Contact forces on a line: energy bounds for AAAABB with masses 4 : 1

Particles on a continuous line, at zero total momentum, have H = Σpᵢ²/2mᵢ − Σgᵢⱼ δ(xᵢ − xⱼ), with ħ = 1, masses m_A = 4 and m_B = 1, and couplings g_AA = 3, g_AB = 1 and g_BB = 1. Like particles are bosons. Bound the bottom E of the spectrum of AAAABB, and test its stability.

Bounds given as decimals are rounded outwards (lower ones down, upper ones up), and decimal values of ε down. Percentages come from the printed numbers.

Pairs. If the kinetic energy is shared out as Σaᵢⱼpᵢⱼ², with pᵢⱼ conjugate to xᵢ − xⱼ, each attractive pair contributes at least −g²/4a. With μ the reduced mass, the naive a = 1/(10μ) drops the pairs' overall motion, and Hall and Post's a = (mᵢ + mⱼ)/(2μΣm) does not. Their optimized version also mixes spectators' momenta into each pᵢⱼ (particles are numbered alphabetically). Percentages are gaps to the best upper bound, relative to its size.
The attractive pairs AA, AB and BB get a = (1/20, 1/8, 1/5) and E ≥ 6 × (−45) + 8 × (−2) − 5/4 = −1149/4 (176%), or a = (1/9, 25/144, 1/9) and E ≥ 6 × (−81/4) + 8 × (−36/25) − 9/4 ≥ −135.3 (30%). With p₁₂ = (p₁ − p₂)/2, p₁₅ = (p₁ − p₅)/2 + (9/20)(p₂ + p₃ + p₄) + (23/60)p₆ and p₅₆ = (p₅ − p₆)/2, the shares can be a = (0.1243, 0.1296, 0.1910), rounded down, and E ≥ −125.4 (20%).

Orderings. Cut space into the orderings of the particles, and split each contact's g into shares y and y′ for the two orderings that meet there. In one ordering, give the particles numbers u that step up by y from left to right. Completing the squares |∂ᵢΨ + 2mᵢuᵢΨ|², with Σmu shifted to 0, absorbs those shares and leaves the energy ε = −2[Σmu² − (Σmu)²/Σm], so E ≥ min ε. One choice is y = g/2. Another is Barta's, 2mᵢuᵢ = −∂ᵢ ln ψ for ψ = exp(−Σκᵢⱼ|xᵢ − xⱼ|) with κ = μg, and then ε is ψ's local energy. Mirror images are counted together.
Here κ = 6 (AA), 4/5 (AB) and 1/2 (BB).
ordering | ε for y = g/2 | 2mu from ψ | its ε
AAAABB | −489/4 | −98/5, −38/5, 22/5, 82/5, 27/10, 37/10 | −101.8
AAABAB | −87 | −98/5, −38/5, 22/5, 11/10, 18, 37/10 | −105.7
AAABBA | −393/4 | −98/5, −38/5, 22/5, 11/10, 21/10, 98/5 | −108.5
AABAAB | −2873/36 | −98/5, −38/5, −1/2, 6, 18, 37/10 | −107.3
AABABA | −503/9 | −98/5, −38/5, −1/2, 6, 21/10, 98/5 | −110.1
AABBAA | −361/4 | −98/5, −38/5, −1/2, 1/2, 38/5, 98/5 | −110.8
ABAAAB | −818/9 | −98/5, −21/10, −6, 6, 18, 37/10 | −106.6
ABAABA | −257/4 | −98/5, −21/10, −6, 6, 21/10, 98/5 | −2189/20
BAAAAB | −481/4 | −37/10, −18, −6, 6, 18, 37/10 | −103.7
Halving is limited by AAAABB, where u = (0, 3/2, 3, 9/2, 5, 11/2) and E ≥ −2[725/4 − (93/2)²/18] = −489/4 (17%). Barta's choice is limited by AABBAA, and gives E ≥ −110.8 (6.4%).

Best shares. Maximizing min ε, with y + y′ ≥ g at each contact, is a convex problem, whose solution is rounded here. The last column compares its multipliers with the orderings' probabilities in the best one-term trial state shown below, each rounded so that they add up to 1.
ordering | y | ε | probability
AAAABB | 1.5, 1.5, 1.5, −0.519, 0.5 | −104.3 | 0.331 / 0.358
AAABAB | 1.5, 1.5, 0.114, 1.519, −0.243 | −104.2 | 0.109 / 0.105
AAABBA | 1.5, 1.5, 0.039, 0.5, 1.243 | −104.3 | 0.023 / 0.020
AABAAB | 1.5, 0.742, 0.886, 1.5, −0.274 | −104.2 | 0.091 / 0.087
AABABA | 1.5, 0.671, 0.961, 0.361, 1.274 | −104.2 | 0.019 / 0.016
AABBAA | 1.5, 0.639, 0.5, 0.639, 1.5 | −104.3 | 0.007 / 0.007
ABAAAB | 1.366, 0.258, 1.5, 1.5, −0.3 | −104.3 | 0.115 / 0.109
ABAABA | 1.3, 0.329, 1.5, 0.329, 1.3 | −104.3 | 0.012 / 0.010
BAAAAB | −0.366, 1.5, 1.5, 1.5, −0.366 | −104.2 | 0.293 / 0.288
So E ≥ −104.3, and with six decimals in y, E ≥ −104.198 (0.025%, 0.09 s).

Upper bounds. The state exp(−Σ c × gap between neighbours) is continuous if each rate c depends only on the two groups that the gap separates, and an ordering then has weight Π1/c, as does its mirror image.
Barta's ψ has c = 98/5 (A|AAABB), 37/10 (B|AAAAB), 136/5 (AA|AABB), 217/10 (AB|AAAB), 32/5 (BB|AAAA), 114/5 (AAA|ABB) and 277/10 (AAB|AAB), and the weighted mean of its unrounded ε gives E ≤ −104.1. A sum of six such terms gives −104.172 (0.3 s).

Result. The same method bounds the fragments, whose energies are the break-up thresholds. For the whole cluster, −104.198 ≤ E ≤ −104.172. The thresholds obey E(AAAAB) ≥ −96.174, E(AAAA) + E(BB) ≥ −90.250, E(AAABB) ≥ −44.406 and E(AAAB) + E(AB) ≥ −39.888, and the rest are no lower than the last, so AAAABB is stable by at least 7.9.